Relaxation rate of a birth–death process with inflow

A count n = 0, 1, 2, … rises by one at rate b(n) = 8 (inflow) and falls by one at rate d(n) = 0.05n(n − 1)(n − 2) + n/(n + 3) (three-body loss + Michaelis–Menten removal). Bound the generator's gap Δ, with no cut-off on n.

Bounds are rounded outwards (lower ones down, upper ones up), and the constant B in Hardy's inequality is rounded up. Percentages come from the printed bounds.

For any observable f, the differences f(n+1) − f(n) decay under a tridiagonal matrix whose row n is −d(n), a(n) = b(n) + d(n+1), −b(n+1). Constants drop out, so its lowest level is Δ. A positive trial vector with successive ratios v(n) gives Chen's Barta-type bound Δ ≥ inf κ(n), κ = a(n) − d(n)/v(n−1) − b(n+1)v(n).
With v = 1, κ = (3n⁴ + 18n³ + 15n² − 36n + 60)/[20(n + 3)(n + 4)], and runs 0.25, 0.15, 0.4, 34/35, 1.85, 73/24, …. Its least value is at n = 1, so Δ ≥ 3/20.

From π(n+1)/π(n) = b(n)/d(n+1), the equilibrium π runs 3.8×10⁻⁶, 0.00012, 0.0024, 0.024, 0.109, 0.240, 0.288, 0.206, 0.094, 0.029, 0.0063, …, with median 6. Hardy's inequality gives Δ ≥ 1/(4B), where B is the largest product of a tail's probability and the resistance Σ1/(πb) between it and the median. From the unrounded π, the largest on each side are 0.1355 × 1.669 for n ≤ 4 and 0.3362 × 0.4337 for n ≥ 7. So Δ ≥ 1/(4 × 0.227) ≥ 1.10.

To force κ ≥ x, take p(n) = b(n+1)v(n) from the pivots p(n) = a(n) − x − b(n)d(n)/p(n−1):
n | b | d | a | p at x = 3.6, rounded down | at 3.61, up
0 | 8 | 0 | 8.25 | 4.65 | 4.64
1 | 8 | 0.25 | 8.4 | 4.369 | 4.359
2 | 8 | 0.4 | 8.8 | 4.467 | 4.456
3 | 8 | 0.8 | 342/35 | 4.738 | 4.726
4 | 8 | 62/35 | 11.625 | 5.033 | 5.017
5 | 8 | 3.625 | 44/3 | 5.304 | 5.277
6 | 8 | 20/3 | 19.2 | 5.544 | 5.484
7 | 8 | 11.2 | 1404/55 | 5.765 | 5.579
8 | 8 | 964/55 | 33.95 | 6.027 | 5.207
9 | 8 | 25.95 | 582/13 | 6.724 | 1.29
10 | 8 | 478/13 | 408/7 | 10.93 | −173.3
11 | 8 | 352/7 | 74.8 | – | –
As p(10) ≥ b(11), continue with v = 1. Then κ(11 + j) − 3.6 ≥ (3j⁴ + 150j³ + 2715j² + 20712j + 54240)/[20(j + 14)(j + 15)] ≥ 0, so Δ ≥ 3.6. The pivot −173.3 shows that a finite block has a level at or below 3.61, so Δ ≤ 3.61.

The same two tests, with x optimized:
pivots kept | tail v | Δ ≥ | Δ ≤ | width over the best upper bound | seconds
2 | 1 | 0.152 | 6.91 | 188% | 0.1
4 | 1 | 0.911 | 5.65 | 132% | 0.1
6 | 1 | 2.45 | 4.52 | 57% | 0.2
7 | 1 | 3.12 | 4.06 | 26% | 0.1
9 | 1 | 3.576 | 3.650 | 2.1% | 0.1
11 | 1 | 3.60157 | 3.6033 | 0.048% | 0.1
13 | 1 | 3.60200 | 3.60202 | <0.001% | 0.1

So 3.60200 ≤ Δ ≤ 3.60202, a width of under 0.001% of the upper bound. Hardy reaches 31% of that bound, and v = 1 reaches 4.2%. The test function n has ⟨b⟩/Var n ≈ 8.000/1.906, about 1.17 times that bound (uncertified).